Enclosing the natural occupation numbers of quinoxaline

Quinoxaline, C₈H₆N₂, has the SMILES c1ccc2nccnc2c1, whose order numbers its heavy atoms. It is held planar, with these (y, z) in Å and their images under y → −y: C1 (−0.71, −2.23), C3 (1.41, −1.04), C4 (0.72, 0.20), N5 (1.42, 1.37), C6 (0.71, 2.47). Hydrogens lie on the outer bisectors, with C–H = 1.09 Å. Ĥ is the Coulomb Hamiltonian of 8 of its 10 valence π electrons (60 electrons in all are frozen) in 8 orbitals: π₂² π₃² π₄² π₅² of Hartree–Fock (RHF) in 6-31G, and the lowest 4 of the 5 virtual π combinations closest to the STO-3G space. Its rounded integrals define a finite-basis problem, not the continuum one. Energies are in mEh, with totals counted from E(RHF) = −415.158 Eh. The Fock levels are π₂ −479 (20% each on C1 and C2), π₃ −459 (28% each on N5 and N8), π₄ −341 (19% each on C4 and C9), π₅ −325 (28% each on C10 and C3), π₆ 125 (22% each on N5 and N8), π₇ 180 (21% each on C4 and C9), π₈ 254 (23% each on C10 and C3) and π₉ 343 (19% each on C6 and C7). Percentages are uncertified weights of orbitals on atoms and, below, of vectors in excitations i → a of the RHF determinant (only the largest are listed).

ψ is the lowest of 900 ¹A₁ states (in C₂v), and n₁ ≥ … ≥ n₈ are the eigenvalues of its spin-summed one-electron density matrix. Given sharp floors L under its energy and β under the next level, bound them from the energies E and occupations of trial states φ: configuration interaction truncated by excitation rank. Bounds are rounded outwards. Widths are taken from the printed bounds; other table entries, intermediate steps and diagnostics use unrounded values.

As an exception, sums of occupations come from their rounded bounds. The margin (±) from Weyl's inequality is rounded up.

The second ¹A₁ level (49% π₄ → π₆), rounded down, is β = 161. A verified Cholesky factorization of Ĥ − β plus a rank-one term proves that only ψ lies below it (this step needs the whole matrix, and is not timed below). A converged Temple bound gives L ≈ −81.6113. By Eckart, the angle between φ and ψ has sin²θ ≤ (E − L)/(β − L). Half of any orbital's occupation is a probability, sin²α, and no measurement separates two states by more than their angle, so α moves by at most θ. By min–max this holds for each n_k.

CISD lies 6.2485 above L, so θ ≤ arcsin √(6.2485/242.611) ≈ 0.1612. Its n₅ = 0.0730 has α = 0.1922, so ψ's lies between 2 sin²(0.1922 − θ) and 2 sin²(0.1922 + θ), in [0.001, 0.240]. Its n₄ = 1.9303 has α = 1.3830, so ψ's lies between 2 sin²(1.3830 − θ) and 2 sin²(1.3830 + θ), in [1.766, 1.999]. Weyl's inequality with the trace distance gives only n₅ = 0.0730 ± 0.321, which does not even prove it positive. The last column divides by the uncertified true n₅ = 0.0920.
φ | dimension | ms to find φ | E − L | θ ≤ | true θ (uncertified) | n₄ of φ | of ψ | n₅ of φ | of ψ | width/n₅
RHF | 1 | <0.1 | 81.6 | 0.619 | 0.34 | 2 | [1.327, 2] | 0 | [0, 0.673] | 7.3
CISD | 81 | 0.6 | 6.25 | 0.162 | 0.075 | 1.9303 | [1.766, 1.999] | 0.0730 | [0.001, 0.240] | 2.6
CISDT | 289 | 4 | 5.39 | 0.150 | 0.069 | 1.9276 | [1.776, 1.997] | 0.0758 | [0.004, 0.230] | 2.5
CISDTQ | 611 | 24 | 0.161 | 0.0258 | 0.0090 | 1.9125 | [1.890, 1.933] | 0.0912 | [0.070, 0.114] | 0.48
CISDTQ5 | 819 | 63 | 0.124 | 0.0226 | 0.0078 | 1.9123 | [1.892, 1.930] | 0.0914 | [0.073, 0.112] | 0.42
CISDTQ56 | 891 | 190 | 0.000807 | 0.00183 | 0.00052 | 1.9117 | [1.9102, 1.9133] | 0.0920 | [0.0904, 0.0936] | 0.035

With CISDTQ56's θ ≤ 0.00183:
occupation | φ's natural orbital | in φ | α | in ψ
n₁ | 100% π₂ | 1.9687 | 1.4454 | [1.9677, 1.9696]
n₂ | 89% π₃ | 1.9508 | 1.4133 | [1.9496, 1.9520]
n₃ | 100% π₄ | 1.9343 | 1.3886 | [1.9330, 1.9357]
n₄ | 89% π₅ | 1.9117 | 1.3591 | [1.9102, 1.9133]
n₅ | 97% π₆ | 0.0920 | 0.2161 | [0.0904, 0.0936]
n₆ | 99% π₇ | 0.0638 | 0.1796 | [0.0625, 0.0652]
n₇ | 97% π₈ | 0.0497 | 0.1583 | [0.0485, 0.0509]
n₈ | 99% π₉ | 0.0289 | 0.1205 | [0.0280, 0.0298]

The weak occupations, from n₅ on, add up to [0.229, 0.240], while 8 less the others gives [0.229, 0.240]. Between 0.02 and 1.98, a common rule for choosing active orbitals, lie n₁ to n₈, and provably no others. Lowering L by 0.1 would widen n₅ to [0.075, 0.110], by 1 to [0.045, 0.154] and by 10 to [0.0005, 0.3273].